A band-filling lower bound for the Kondo lattice model on the diamond lattice at n = 1

Spin-½ electrons move on an infinite three-dimensional lattice with sites A and B in each cell. Each site i also has a localized spin ½, labelled i′. Each cell's bonds, with the far end's cell offset in brackets, are A–B, B–A(1,0,0), B–A(0,1,0), B–A(0,0,1). Each site has four bonds.

  H = −Σ_bonds t T_ij + Σ_sites J_K S_i·S_i′,

with T_ij = Σ_σ (c†_iσ c_jσ + h.c.), n_i = n_i↑ + n_i↓ and S_i the spin at i. Here t = 1 and J_K = 1. There is n = 1 electron per site, and e is the ground-state energy per site. How well does Pauli's principle for composite fermions bound e?

Bounds are rounded outwards (lower ones down, upper ones up). Gaps and percentages come from the printed numbers.

All sites are equivalent, so a ground state averaged over lattice symmetries and spin rotations has ⟨n_iσ⟩ = 1/2. Let F_i = (S_i′·σ)c_i, with σ the Pauli matrices, and y = S_i·S_i′. Summed over spin, c†F = 2y and F†F = (3/4)n_i − 2y. The mean anticommutators are 1 for c and 3/4 − 2⟨y⟩ for F, with no cross term, and ⟨y⟩ ≥ −3/4 makes the latter at most 9/4. For any μ and λ, H − (μ − 3λ/4)N is a quadratic form in (c, F), and each level ε of the hopping matrix gives it the block [[ε − μ, 0.25 + λ/2], [0.25 + λ/2, λ]]. Since 0 ≤ A†A ≤ {A, A†} for any sum A of these operators, the matching block of occupations lies between 0 and diag(1, 9/4). Its least energy f is the sum of the negative eigenvalues of that diagonal matrix times the form's block. They solve E² − τE + D = 0, with τ the product's trace and D its determinant. With both spins,
  e ≥ μ − 0.75λ + 2 avg f(ε),
where avg is the mean over the levels.

At wave vector k the levels solve ε² − 4 − 2 cos k₁ − 2 cos k₂ − 2 cos k₃ − 2 cos(k₁ − k₃) − 2 cos(k₁ − k₂) − 2 cos(k₂ − k₃) = 0. Let w sum the products of t over the walks of j steps from A to each site. By j:
    1: 1 on B(−1,0,0), B(0,−1,0), B(0,0,−1), B. Σw² = 4.
    2: 4 on A; 1 on A(−1,0,0), A(−1,0,1), A(−1,1,0), A(0,−1,0), A(0,−1,1), A(0,0,−1), A(0,0,1), A(0,1,−1), A(0,1,0), A(1,−1,0), A(1,0,−1), A(1,0,0). Σw² = 28.
    3: 7 on 4 sites; 2 on 12 sites; 1 on 12 sites. Σw² = 256.
    4: 28 on A; 12 on 12 sites; 4 on 6 sites; 2 on 24 sites; 1 on 12 sites. Σw² = 2716.
    5: 64 on 4 sites; 30 on 12 sites; 17 on 12 sites; 6 on 16 sites; 3 on 24 sites; 2 on 12 sites; 1 on 12 sites. Σw² = 31504.
    6: 256 on A; 141 on 12 sites; 72 on 6 sites; 42 on 24 sites; 24 on 12 sites; 9 on 24 sites; 6 on 8 sites; 3 on 48 sites; 1 on 12 sites. Σw² = 387136.
The moment M_j = avg ε^j is (−1)^j w at the start, and M_2j = Σw². So M_2 = 4, M_4 = 28, M_6 = 256 and M_8 = 2716, and odd ones vanish.

A site's |t| add up to 4, so x = ε/4 lies in [−1, 1], and any polynomial p(x) ≤ f there gives a bound. It suffices that p ≤ 0, p ≤ τ and p² − τp + D ≥ 0, which exact root isolation confirms. The mean of x^j is M_j/4^j, shown rounded where it is long.
  μ = −0.1, λ = 0: τ = ε + 0.1, D = −0.140625, p = −1.871x² + 1.906x − 0.552, and −0.1 + 2(−0.552 − 1.871 × 0.25) gives e ≥ −2.1395.
  μ = −0.1, λ = 0: τ = ε + 0.1, D = −0.140625, p = 0.953x⁴ + 0.07x³ − 2.473x² + 1.881x − 0.466, and −0.1 + 2(−0.466 − 2.473 × 0.25 + 0.953 × 0.10938) gives e ≥ −2.0601.
  μ = 0, λ = 0: τ = ε, D = −0.140625, p = −1.725x⁶ + 3.208x⁴ − 3.22x² + 2x − 0.445, and 0 + 2(−0.445 − 3.22 × 0.25 + 3.208 × 0.10938 − 1.725 × 0.0625) gives e ≥ −2.0139.
For the last, with each entry rounded from its exact value:
ε | τ | D | roots | f | p
−4 | −4.000 | −0.141 | −4.035, 0.035 | −4.035 | −4.182
−3 | −3.000 | −0.141 | −3.046, 0.046 | −3.046 | −3.048
−2 | −2.000 | −0.141 | −2.068, 0.068 | −2.068 | −2.076
−1 | −1.000 | −0.141 | −1.125, 0.125 | −1.125 | −1.134
0 | 0 | −0.141 | −0.375, 0.375 | −0.375 | −0.445
1 | 1.000 | −0.141 | −0.125, 1.125 | −0.125 | −0.134
2 | 2.000 | −0.141 | −0.068, 2.068 | −0.068 | −0.076
3 | 3.000 | −0.141 | −0.046, 3.046 | −0.046 | −0.048
4 | 4.000 | −0.141 | −0.035, 4.035 | −0.035 | −0.182

Upper bounds come from trial states. Uncorrelated sites, filled at random so as to minimize just the on-site terms, have energy −0.75. A Fermi sea among frozen local spins (hardly any net spin) gives e ≤ −1.8226. Separate rods holding 5/8 of the bonds, in matrix-product states of bond dimension 50, give e ≤ −1.5061. A gap is the distance from a lower bound to −1.8226, relative to the energy −0.75 + 1.8226 = 1.0726 gained over the uncorrelated sites.

Higher degrees use longer walks:
highest degree allowed | μ | λ | lower bound | gap | seconds
2 | −0.1 | 0 | −2.1395 | 30% | 0.2
4 | −0.1 | 0 | −2.0601 | 22% | 0.1
6 | 0 | 0 | −2.0139 | 18% | 0.1
8 | −0.03 | 0.05 | −1.9797 | 15% | 0.1
12 | −0.05 | 0.03 | −1.9703 | 14% | 0.2
16 | −0.04 | 0.04 | −1.9685 | 14% | 0.3
24 | −0.04 | 0.03 | −1.9676 | 14% | 0.5

Bounding the two parts of H separately gives −1.8029 for the free band (at degree 24) and −0.75 for the on-site term, or −2.5529 together, a gap of 68%. The table's last row closes 80% of that. With λ = 0, which leaves out the identity for F†F, degree 24 gives −1.9884 in place of −1.9676.

Anderson's bound instead spreads one cell of H over equivalent terms of an operator h on the sites A000 B000 A001 A010, numbered from 1, and takes its lowest level over all particle numbers. Sites are named by position, so B100 is site B of cell (1,0,0). The best weights round to
  h = −4(T_12 + T_23 + T_24)/3 + 2 S_2·S_2′.
With 0, 1, 2, … electrons the lowest levels are about 0.00, −3.18, −4.721, −4.721, −4.721, −4.721, −4.721, −3.18, 0.00. The proved minimum gives e ≥ −4.7207/2 ≥ −2.3604.
Below, J_K varies, and new upper bounds are from mean-field states or uncorrelated sites.
J_K | separate parts | degree 24 | cluster | upper bound
0.25 | −1.9904 | −1.8161 | −2.3121 | −1.7994
0.5 | −2.1779 | −1.8462 | −2.3208 | −1.8042
1 | −2.5529 | −1.9676 | −2.3604 | −1.8226
2 | −3.3029 | −2.3685 | −2.5620 | −1.8888
4 | −4.8029 | −3.5110 | −3.5034 | −3.0000
The cluster beats the degree-24 bound at J_K = 4.

Result: −1.9676 ≤ e ≤ −1.8226, a gap of 14%. The lower bound comes from band filling at degree 24, by a separate certificate that is not shown.